Order of two Bloch levels at Γ in a simple cubic lattice with space group Pa3̄

A particle in the infinite continuum has H = −∇² + V, with

V = 0.5 C₁ − 0.8 C₂
C₁ = cos(2x + y) − cos(2x − y) + cyclic
C₂ = sin 2x cos y sin z + cyclic

Lengths are in units of a/2π and energies of (2πħ/a)²/2m, for a cube of side a. Reciprocal vectors G = (h, j, l) have integer entries, and |G|² = h² + j² + l².

At Bloch vector k = (0, 0, 0), sector A is even under (x, y, z) → (−x + π, y + π, z) and (x + π, y, −z + π), and odd under (x, −y + π, z + π). Sector B is even under (x, −y + π, z + π), and odd under (−x + π, y + π, z) and (x + π, y, −z + π). Bound their lowest levels, E_A and E_B, and Δ = E_B − E_A. “+ cyclic” adds the two images, under x → y → z → x, of all the terms before it in its sum.

Bounds are rounded outwards (lower ones down, upper ones up), and each term in a sum's upper bound is rounded up. Percentages, and bounds on Δ for this V, come from the printed numbers.

Term by term V ≥ −(0.5×6 + 0.8×3) = −5.4, and subdividing the cell proves V ≥ v = −3.43.

Sector A has symmetrized waves of kinetic energy 1, 2, 3, …, of which eleven are needed.

function | kinetic energy t | mean square
f₁ = sin z | 1 | 1/2
f₂ = sin x cos z | 2 | 1/4
f₃ = cos x sin y cos z | 3 | 1/8
f₄ = sin 2y | 4 | 1/2
f₅ = sin 2x cos y | 5 | 1/4
f₆ = sin 2x sin y sin z | 6 | 1/8
f₇ = sin 2y cos 2z | 8 | 1/4
f₈ = sin 2x cos y cos 2z | 9 | 1/8
f₉ = sin x sin 2y sin 2z | 9 | 1/8
f₁₀ = sin x cos 3z | 10 | 1/4
f₁₁ = cos x sin y cos 3z | 11 | 1/8

C₁f₁ = −f₂ − f₄ − 2 f₆ + f₇ + f₁₀
C₂f₁ = (1/2) f₃ + (1/2) f₅ − (1/2) f₈ + (1/2) f₉ − (1/2) f₁₁
Vf₁ = −0.5 f₂ − 0.4 f₃ − 0.5 f₄ − 0.4 f₅ − f₆ + 0.5 f₇ + 0.4 f₈ − 0.4 f₉ + 0.5 f₁₀ + 0.4 f₁₁

So f₁ has energy θ = 1, and squared couplings (after normalization) w₂ = 0.5²/2 = 0.125, w₃ = 0.4²/4 = 0.04, w₄ = 0.5² = 0.25, w₅ = 0.4²/2 = 0.08, w₆ = 1²/4 = 0.25, w₇ = 0.5²/2 = 0.125, w₈ = 0.4²/4 = 0.04, w₉ = 0.4²/4 = 0.04, w₁₀ = 0.5²/2 = 0.125 and w₁₁ = 0.4²/4 = 0.04. W = V − v is nonnegative with mean 3.43 in f₁, so Cauchy–Schwarz gives W ≥ |Wf₁⟩⟨Wf₁|/⟨f₁, Wf₁⟩ (Aronszajn). This rank-one term lifts the lowest level of −∇² + v from −2.43 to at least E, for any E between that and the next level, −1.43, at which Σ w/(t + v − E) ≤ 3.43²/(E + 2.43) − 3.43. At E = −1.45 the left side is 0.125/0.02 + 0.04/1.02 + 0.25/2.02 + 0.08/3.02 + 0.25/4.02 + 0.125/6.02 + 0.08/7.02 + 0.125/8.02 + 0.04/9.02 ≤ 6.250 + 0.040 + 0.124 + 0.027 + 0.063 + 0.021 + 0.012 + 0.016 + 0.005 = 6.558 and the right is at least 8.575, so E_A ≥ −1.45. V averages 0 in f₂, so f₁ + u f₂ has energy (1 − 0.5 u + u²)/(1 + 0.5 u²), and u = 0.45 gives E_A ≤ 0.89.

Sector B starts at t = 1, 2, 2, …, of which ten are needed.

function | t | mean square
g₁ = cos x | 1 | 1/2
g₂ = sin x sin y | 2 | 1/4
g₃ = sin x cos y sin z | 3 | 1/8
g₄ = sin y sin 2z | 5 | 1/4
g₅ = cos x sin 2y sin z | 6 | 1/8
g₆ = sin 2x sin 2z | 8 | 1/4
g₇ = sin 2x sin 2y cos z | 9 | 1/8
g₈ = cos 2x sin y sin 2z | 9 | 1/8
g₉ = sin 3x sin y | 10 | 1/4
g₁₀ = sin 3x cos y sin z | 11 | 1/8

C₁g₁ = −g₂ − 2 g₅ − g₆ − g₉
C₂g₁ = (1/2) g₃ + (1/2) g₄ + (1/2) g₇ + (1/2) g₈ + (1/2) g₁₀
Vg₁ = −0.5 g₂ − 0.4 g₃ − 0.4 g₄ − g₅ − 0.5 g₆ − 0.4 g₇ − 0.4 g₈ − 0.5 g₉ − 0.4 g₁₀

Here θ = 1, and w₂ = 0.5²/2 = 0.125, w₃ = 0.4²/4 = 0.04, w₄ = 0.4²/2 = 0.08, w₅ = 1²/4 = 0.25, w₆ = 0.5²/2 = 0.125, w₇ = 0.4²/4 = 0.04, w₈ = 0.4²/4 = 0.04, w₉ = 0.5²/2 = 0.125 and w₁₀ = 0.4²/4 = 0.04. Now W has mean 3.43, and E = −1.45 lies between −2.43 and −1.43. The sum is 0.125/0.02 + 0.04/1.02 + 0.08/3.02 + 0.25/4.02 + 0.125/6.02 + 0.08/7.02 + 0.125/8.02 + 0.04/9.02 ≤ 6.250 + 0.040 + 0.027 + 0.063 + 0.021 + 0.012 + 0.016 + 0.005 = 6.434, against 3.43²/0.98 − 3.43 ≥ 8.575, so E_B ≥ −1.45. V averages 0 in g₂, so g₁ + u g₂ has energy (1 − 0.5 u + u²)/(1 + 0.5 u²), and u = 0.45 gives E_B ≤ 0.89.

So far −2.34 ≤ Δ ≤ 2.34, which leaves the order open. Now let P project on a sector's n functions of least kinetic energy, listed above or not. Ritz's upper bound ignores the rest. Schur's lower bound keeps the couplings to them, but lowers V to −3.43 among them. Aronszajn's lowers W = V + 3.43 ≥ 0 to WP(PWP)⁻¹PW, and also bounds the second level, which Temple's inequality needs.

sector | n | Ritz (upper) | Schur | Aronszajn | Temple | (upper − best lower)/splitting | time
A | 1 | 1.00 | −1.49 | −1.45 | no bound | 4659% | 5 ms
A | 3 | 0.85 | 0.02 | 0.11 | −4.69 | 1407% | 6 ms
A | 7 | 0.73 | 0.44 | 0.47 | −0.07 | 494% | 5 ms
A | 16 | 0.608 | 0.563 | 0.566 | 0.375 | 80% | 6 ms
A | 38 | 0.5777 | 0.5765 | 0.5765 | 0.5639 | 2.3% | 10 ms
A | 86 | 0.576731 | 0.576712 | 0.576712 | 0.576353 | 0.036% | 25 ms
A | 193 | 0.57671386 | 0.57671384 | 0.57671383 | 0.57671324 | 3.8×10⁻⁵% | 0.1 s
B | 1 | 1.00 | −1.49 | −1.45 | no bound | 4659% | 4 ms
B | 3 | 0.89 | −0.61 | −0.50 | no bound | 2643% | 5 ms
B | 7 | 0.78 | 0.49 | 0.52 | −0.34 | 494% | 5 ms
B | 19 | 0.644 | 0.623 | 0.624 | 0.473 | 38% | 7 ms
B | 43 | 0.62992 | 0.62920 | 0.62922 | 0.61707 | 1.3% | 12 ms
B | 100 | 0.6293042 | 0.6292999 | 0.6293000 | 0.6291649 | 0.0080% | 30 ms
B | 224 | 0.62930030 | 0.62930029 | 0.62930029 | 0.62930016 | 1.9×10⁻⁵% | 0.1 s

Hence 0.05258643 ≤ Δ ≤ 0.05258646, and A is lower. Among all the levels at this k (uncertified), E_A is shared by bands 2 to 4 and E_B is shared by bands 5 to 7.

First-order perturbation theory gives Δ = 0, missing the splitting. Second order gives 1 − 0.125/1 − 0.04/2 − 0.25/3 − 0.08/4 − 0.25/5 − 0.125/7 − 0.08/8 − 0.125/9 − 0.04/10 ≈ 0.656 for A, which is provably too high, by about 151% of |Δ|. For B it gives 1 − 0.125/1 − 0.04/2 − 0.08/4 − 0.25/5 − 0.125/7 − 0.08/8 − 0.125/9 − 0.04/10 ≈ 0.739, which is provably too high, by about 209% of |Δ|.

With λV in place of V, the two unrounded second-order sums predict Δ ≈ 0.08333 λ².

λ | predicted | certified Δ
−1 | 0.0833 | [0.0457, 0.0458]
0.25 | 0.00521 | [0.00545, 0.00546]
0.5 | 0.0208 | [0.0207, 0.0208]
1 | 0.0833 | [0.0525, 0.0526]
2 | 0.333 | [0.0344, 0.0345]
4 | 1.33 | [0.00172, 0.00173]